The C7–C1 spin correlation in tropothione from energy bounds alone

Tropothione, C₇H₆S, is the planar ring C(S)–CH–CH–CH–CH–CH–CH, numbered 1 to 7 in that order, with S8 on C1. The ring atoms lie on a circle in the yz plane, with z pointing from its centre to C1 and numbers increasing from +z towards +y, and outside bonds are radial. Its bonds, and their symmetric copies, are C1–C2 = 1.45, C2–C3 = 1.37, C3–C4 = 1.43, C4–C5 = 1.37, C1–S8 = 1.68 and C–H = 1.09 Å. Ĥ is the Coulomb Hamiltonian of 8 π electrons (56 more are frozen) in 8 orbitals: π₁² π₂² π₃² π₄² of Hartree–Fock (RHF) in cc-pVDZ, and the 4 virtual π combinations closest to the STO-3G space. Its rounded integrals define a finite-basis problem, not the continuum one. Energies are in mEh, with totals counted from E(RHF) = −666.065 Eh. The Fock levels are π₁ −523, π₂ −423 (26% on C1), π₃ −406 (27% each on C3 and C6), π₄ −283 (49% on S8), π₅ 114 (32% on C1), π₆ 124 (24% each on C2 and C7), π₇ 384 (28% on C1) and π₈ 390 (26% each on C4 and C5). Percentages are uncertified weights of orbitals on atoms and, below, of vectors in excitations i → a of the RHF determinant (only the largest are listed).

ψ is the lowest of 900 ¹A₁ states (in C₂v), and A is the C7–C1 spin correlation, the scalar product of the π spins on the two atoms, averaged over its C₂v images. Operators are projected on these states. Atomic orbitals are the valence STO-3G functions, projected on the active orbitals and Löwdin-orthogonalized. Enclose ⟨A⟩ in ψ from the concavity of the lowest energy of Ĥ + λA, using a sharp floor under the second level and these trial states, found anew at each λ in fixed orbitals: configuration interaction truncated by excitation rank. Bounds are rounded outwards. Widths are taken from the printed bounds; other table entries, intermediate steps and diagnostics use unrounded values.

As exceptions, the worked example's bounds on ⟨A⟩, its δ, each λ* and ratios quoted in the text come from the printed numbers. The Ritz bound U is rounded up, and Temple's L down.

The RHF value is −0.0672. A's spectrum lies between A₋ = −0.5 and A₊ = 0.25. With ψ as a trial state, the lowest ¹A₁ level of Ĥ + λ(A + 0.07) obeys E₀(λ) ≤ E₀(0) + λ(⟨A⟩ + 0.07). So ⟨A⟩ is enclosed by a Ritz bound U ≥ E₀(0) and Temple's L = E − σ²/(β − E) ≤ E₀(±λ), where E and σ are a trial state's mean energy and spread. β is the second level (at λ = 0, 65% π₄ → π₅) rounded down, and is proved by an untimed Cholesky factorization after lifting the lowest state. λ is in mEh.

CISDT (289 functions) has U = −84.2. At λ = 500, L = −116.89 − 125.60²/(26 + 116.89) ≈ −227.3, so ⟨A⟩ ≥ −0.07 + (−227.3 + 84.2)/500 ≈ −0.36. At λ = −500, L = −100.72 − 105.45²/(127 + 100.72) ≈ −149.6, so ⟨A⟩ ≤ −0.07 + (−84.2 + 149.6)/500 ≈ 0.07.
λ | E | σ | β | L | ⟨A⟩
−2000 | −313.7 | 237 | −68 | −542.4 | ≤ 0.16
−1000 | −151.9 | 140 | 80 | −237.1 | ≤ 0.09
−500 | −100.7 | 105 | 127 | −149.6 | ≤ 0.07
−200 | −85.6 | 94.7 | 136 | −126.1 | ≤ 0.14
−100 | −84.0 | 93.8 | 132 | −124.8 | ≤ 0.34
0 | −84.2 | 94.6 | 123 | −127.4 | –
100 | −86.5 | 97.2 | 110 | −134.6 | ≥ −0.58
200 | −90.8 | 102 | 93 | −147.2 | ≥ −0.39
500 | −116.9 | 126 | 26 | −227.3 | ≥ −0.36
1000 | −200.5 | 185 | −111 | −581.3 | ≥ −0.57
2000 | −462.9 | 301 | −442 | −4814.6 | ≥ −2.44

Summed over excited states, the uncertified curvature −E₀″(0) is χ = 2×0.140²/294 (22% π₂ → π₅) + 2×0.0624²/375 (40% π₁ → π₅) + 2×0.0544²/469 (28% π₄² → π₅²) + 2×0.0653²/769 (5.8% π₃ π₄² → π₅ π₆ π₇) + … ≈ 0.000234. If the uncertainty δ = U − L(0) = 43.2 and χ stayed constant, ±λ would give a width of 2δ/λ + χλ, which is least, 0.28, at λ* = √(86.4/0.000234) ≈ 610. At the two best λ, though, E − L is 110 and 49. Of the actual 0.43, rounding aside, about 66% comes from the errors of L, 28% from curvature and the rest from the error of U. Upper bounds E cannot replace L: doing so at λ = ±20 would claim [−0.08421, −0.08018], and miss the true −0.08512.

For each trial space, trying round λ in a range set by λ*, the excitation gap and A's spread, and with the width in units of 0.0179, the distance from RHF's −0.0672 to the uncertified true −0.0851:
trial | dimension | ms each | δ | λ* | best λ tried | lower | upper | width
RHF | 1 | <0.1 | 530 | 2100 | 200, −1000 | A₋ | A₊ | 42
CISD | 81 | 0.9 | 48 | 640 | ±500 | −0.38 | 0.08 | 26
CISDT | 289 | 5 | 43 | 610 | ±500 | −0.36 | 0.07 | 24
CISDTQ | 611 | 21 | 2.6 | 150 | 100, −200 | −0.127 | −0.049 | 4.4
CISDTQ5 | 819 | 58 | 1.8 | 120 | ±100 | −0.118 | −0.057 | 3.4
CISDTQ56 | 891 | 75 | 0.031 | 16 | ±20 | −0.0891 | −0.0812 | 0.44

From CISDT to CISDTQ56, δ shrinks 1400-fold and the width 54-fold. The RHF value, −0.067198, is first excluded by CISDTQ56, and that proves that correlation in this space lowers ⟨A⟩ by 0.0140 to 0.0220. ⟨A⟩ is negative, as CISDTQ is the first to prove.